Sum-rule bounds on the π polarizability of [CH₂CHCHCHCHCHCHNH₂]⁺

C₇H₁₀N⁺ is the planar all-trans zigzag CH₂–CH–CH–CH–CH–CH–CH–NH₂, numbered 1 to 8 in that order. Its chain bonds lie in the yz plane at ±30° to +y, with the even atoms towards +z, and all its angles are 120°. It has C1–C2 = 1.36, C2–C3 = 1.44, C3–C4 = 1.38, C4–C5 = 1.42, C5–C6 = 1.39, C6–C7 = 1.41, C7–N8 = 1.32, C–H = 1.09 and N–H = 1.01 Å. Ĥ is the Coulomb Hamiltonian of 8 π electrons (50 more are frozen) in 8 orbitals: π₁² π₂² π₃² π₄² of Hartree–Fock (RHF) in cc-pVDZ, and the 4 virtual π combinations closest to the STO-3G space. Its rounded integrals define a finite-basis problem, not the continuum one. Energies are in Eh, with totals counted from E(RHF) = −325.119 Eh. The Fock levels are π₁ −0.704 (56% on N8), π₂ −0.614 (28% on C4), π₃ −0.541 (28% on C2), π₄ −0.441 (27% on C4), π₅ −0.061 (30% on C5), π₆ 0.079 (25% on C7), π₇ 0.187 (23% on C6) and π₈ 0.261 (25% on C3). Percentages are uncertified weights of orbitals on atoms and, below, of vectors in excitations i → a of the RHF determinant (only the largest are listed).

ψ is the lowest of 1764 ¹A′ states (in Cs). An excited state n, at ω above it, has strength s = |⟨n|Y|ψ⟩|², where Y sums the electrons' coordinates. Bound α_yy = 2Σs/ω, and likewise α_zz, in atomic units, from the sums m_k = Σsωᵏ, which are expectation values in ψ, and a sharp floor under ω. Bounds are rounded outwards. Widths are taken from the printed bounds; other table entries, intermediate steps and diagnostics use unrounded values.

Y takes ψ into 1763 excited ¹A′ states, as 75% π₄ → π₅. The lowest (77% π₄ → π₅) has ω ≥ Δ = 0.194. Both ψ and Δ come from an untimed diagonalization, and are then verified. The sums are m₀ = 16.4978, m₁ = 3.65635, m₂ = 0.942653 and m₃ = 0.316646. Putting every ω at Δ gives Unsöld's α_yy ≤ 2m₀/Δ = 32.996/0.194 ≈ 171. The mean is a₁ = m₁/m₀ = 0.22163, so by convexity α_yy ≥ 32.996/0.22163 ≈ 148. With the variance b₁² = m₂/m₀ − a₁² ≈ 0.008020, the worst case is a 2×2 matrix with elements a₁, b₁ and a* that has one level at Δ. That needs a* = 0.194 + 0.008020/(0.22163 − 0.194) ≈ 0.4843, so α_yy ≤ 32.996/(0.22163 − 0.008020/0.4843) ≈ 161. From m₃ the true element is a₂ ≈ 0.5926, and 32.996/(0.22163 − 0.008020/0.5926) ≈ 158.5 is a lower bound again. In general the sums through m_2k fix k Lanczos steps, and α_yy = 2m₀/(a₁ − b₁²/(a₂ − b₂²/…)). As the derivatives of 1/ω alternate in sign, this is too low when cut off after a_k (Gauss), and too high when closed by the a* that puts a pole at Δ (Radau):
k | a_k | b_k | a* | α_yy ≥ | ≤ | width/middle
1 | 0.2216 | 0.08955 | 0.4843 | 148 | 161 | 8.4%
2 | 0.5926 | 0.2570 | 0.8040 | 158.5 | 160.3 | 1.1%
3 | 0.9625 | 0.3111 | 0.8046 | 159.92 | 160.16 | 0.15%
4 | 1.129 | 0.4404 | 0.7926 | 160.078 | 160.128 | 0.031%
5 | 1.402 | 0.6563 | 0.9011 | 160.102 | 160.119 | 0.011%

The 5 steps take 16 ms. At k = 2, Gauss puts the rounded strengths 15.68 at 0.201 and 0.82 at 0.613, and Radau 14.84 at 0.194, 1.59 at 0.445 and 0.07 at 0.980. The uncertified spectrum's main lines are 14.8 at 0.194 (77% π₄ → π₅), 0.486 at 0.403 (22% π₃ → π₆) and 0.422 at 0.444 (26% π₄² → π₅²). Radau's pole at Δ gives 95% of its bound, and the real level 95% of α_yy. The upper side has 7.6% of the unrounded slack. The oscillator strengths sum to 2m₁ = 7.31, against 8 active electrons.

Z takes ψ into 1763 excited ¹A′ states, as 25% π₂ → π₈, 18% π₃ → π₇ and 13% π₄ → π₆. The lowest (77% π₄ → π₅) has ω ≥ Δ = 0.194. Here m₀ = 2.305, so α_zz ≤ 4.611/0.194 ≈ 23.8, and then:
k | a_k | b_k | a* | α_zz ≥ | ≤ | width/middle
1 | 0.5144 | 0.1505 | 0.2647 | 8.96 | 10.76 | 18%
2 | 0.5478 | 0.2810 | 0.4729 | 9.74 | 10.14 | 4.0%
3 | 0.8020 | 0.3677 | 0.6049 | 9.93 | 10.04 | 1.1%
4 | 1.004 | 0.4584 | 0.7198 | 9.988 | 10.018 | 0.30%

By each table's last row, the difference α_yy − α_zz lies in [150.084, 150.131], and its sign is settled at k = 1. At a frequency ν < 0.194, 2/ω becomes 1/(ω − ν) + 1/(ω + ν). At k = 5, the ν² coefficient of α_yy lies in [4080.5, 4085.4], and α_yy(ν) in:
ν | k = 1 | k = 2 | k = 5
0.058 | [159, 177] | [172.7, 175.4] | [175.159, 175.198]
0.12 | [210, 258] | [244, 256] | [254.71, 255.03]
0.17 | [361, 676] | [548, 668] | [656.8, 664.1]

Changing C5–C6 from 1.39 Å, with new orbitals:
C5–C6 | Δ | m₀ | a₁ | b₁ | α_yy at k = 1 | at k = 5
1.20 Å | 0.221 | 13.86 | 0.2607 | 0.0925 | [106.3, 115.0] | [113.846, 113.867]
1.50 Å | 0.176 | 18.02 | 0.2032 | 0.0908 | [177, 194] | [192.629, 192.662]
1.70 Å | 0.151 | 19.60 | 0.1839 | 0.0946 | [213, 241] | [237.64, 237.78]

So α_yy rises at each step from 1.20 Å to 1.70 Å.